The best order of 4 unequal parallel dipoles in a linear harmonic trap

4 classical particles move on the x axis: 2 of kind A (moment q = 1, trap energy 0.5x²), 1 of kind B (moment q = 2, trap energy 2x²) and 1 of kind C (moment q = 3, trap energy 2x²). A pair at distance r adds qq′/r³. Find the order in the ground state, and enclose its energy E₀.

Bounds, including the cost of other orders, are rounded outwards (lower ones down, upper ones up), and the closest rival's energy down and its slack up. Percentages come from the printed bounds.

Clusters first. Write each trap energy as kx²/2. The k total 10, so Lagrange's identity bounds the trap energy below by Σ_pairs kk′r²/20, and each pair can be minimized alone.
pair | number | energy | best r | minimum
AA | 1 | (1/20)r² + 1/r³ | 1.974 | 0.3248
AB | 2 | (1/5)r² + 2/r³ | 1.719 | 0.9847
AC | 2 | (1/5)r² + 3/r³ | 1.864 | 1.1581
BC | 1 | (4/5)r² + 6/r³ | 1.623 | 3.5107
So E₀ ≥ 8.12. The sum of a triple's three such pair energies has the minimum (certified as below) ABA 2.543 (×1), ACA 2.979 (×1), ABC 6.503 (×2). Each pair lies in 2 triples, and dividing the total by 2 gives E₀ ≥ 9.26.

In a fixed order each pair energy is convex in x′ − x, so it lies above its tangent at trial positions, a constant force 3qq′/r⁴. The particles then decouple. With G the net force on one from the others, minimizing kx²/2 − Gx gives E ≥ E_trial − Σ (kx − G)²/(2k) for that whole order. Take ABCA at −2, −0.7, 0.7, 2.1. For each later particle, a row gives the distance, the pair energy and the force on that particle.
A₁ | 1.3, 0.91, 2.101 | 2.7, 0.152, 0.169 | 4.1, 0.015, 0.011
B₂ | 1.4, 2.187, 4.686 | 2.8, 0.091, 0.098
C₃ | 1.4, 1.093, 2.343
particle | G | kx | slack
A₁ | −2.281 | −2 | 0.039
B₂ | −2.683 | −2.8 | 0.0017
C₃ | 2.512 | 2.8 | 0.010
A₄ | 2.452 | 2.1 | 0.062
The rows' pair energies sum to 1.077 + 2.278 + 1.093, and the trap adds 6.165. The minimum for ABCA is therefore in [10.50, 10.62].

trial for ABCA | lower | upper | gap/E₀
equal spacing 1.4 from −2.1, matched to the equilibrium | 10.45 | 10.63 | 1.7%
equilibrium rounded to 0.1 | 10.50 | 10.62 | 1.1%
equilibrium rounded to 0.01 | 10.5979 | 10.5992 | 0.012%
equilibrium rounded to 0.001 | 10.598986 | 10.599014 | 0.00026%
Measured from the final upper bound, the cluster bounds leave 23% and 13%.

The closest rival, AABC, taken at −2.5, −1.4, −0.2, 1.2, has the unbalanced forces 0.1885, 0.3586, −0.7776, 0.1305, so it can't go below its energy less its slack, 11.554 − 0.160 = 11.394. Certifying all 6 orders (up to reflection) at their equilibria, in interval arithmetic, took under 0.01 s.
rank | order | spacings | E, at least
1 | ABCA | 1.34, 1.40, 1.45 | 10.599010
2 | AABC | 1.08, 1.16, 1.41 | 11.538
3 | AACB | 1.08, 1.26, 1.40 | 12.11
4 | ABAC | 1.31, 1.06, 1.18 | 12.73
5 | ACAB | 1.42, 1.16, 1.06 | 13.11
6 | BAAC | 1.03, 0.87, 1.14 | 15.68
The first equilibrium's energy is at most 10.599011. So 10.599010 ≤ E₀ ≤ 10.599011, and the ground state is ABCA. Any inequivalent order costs at least 0.93 more, about 8.8% of E₀.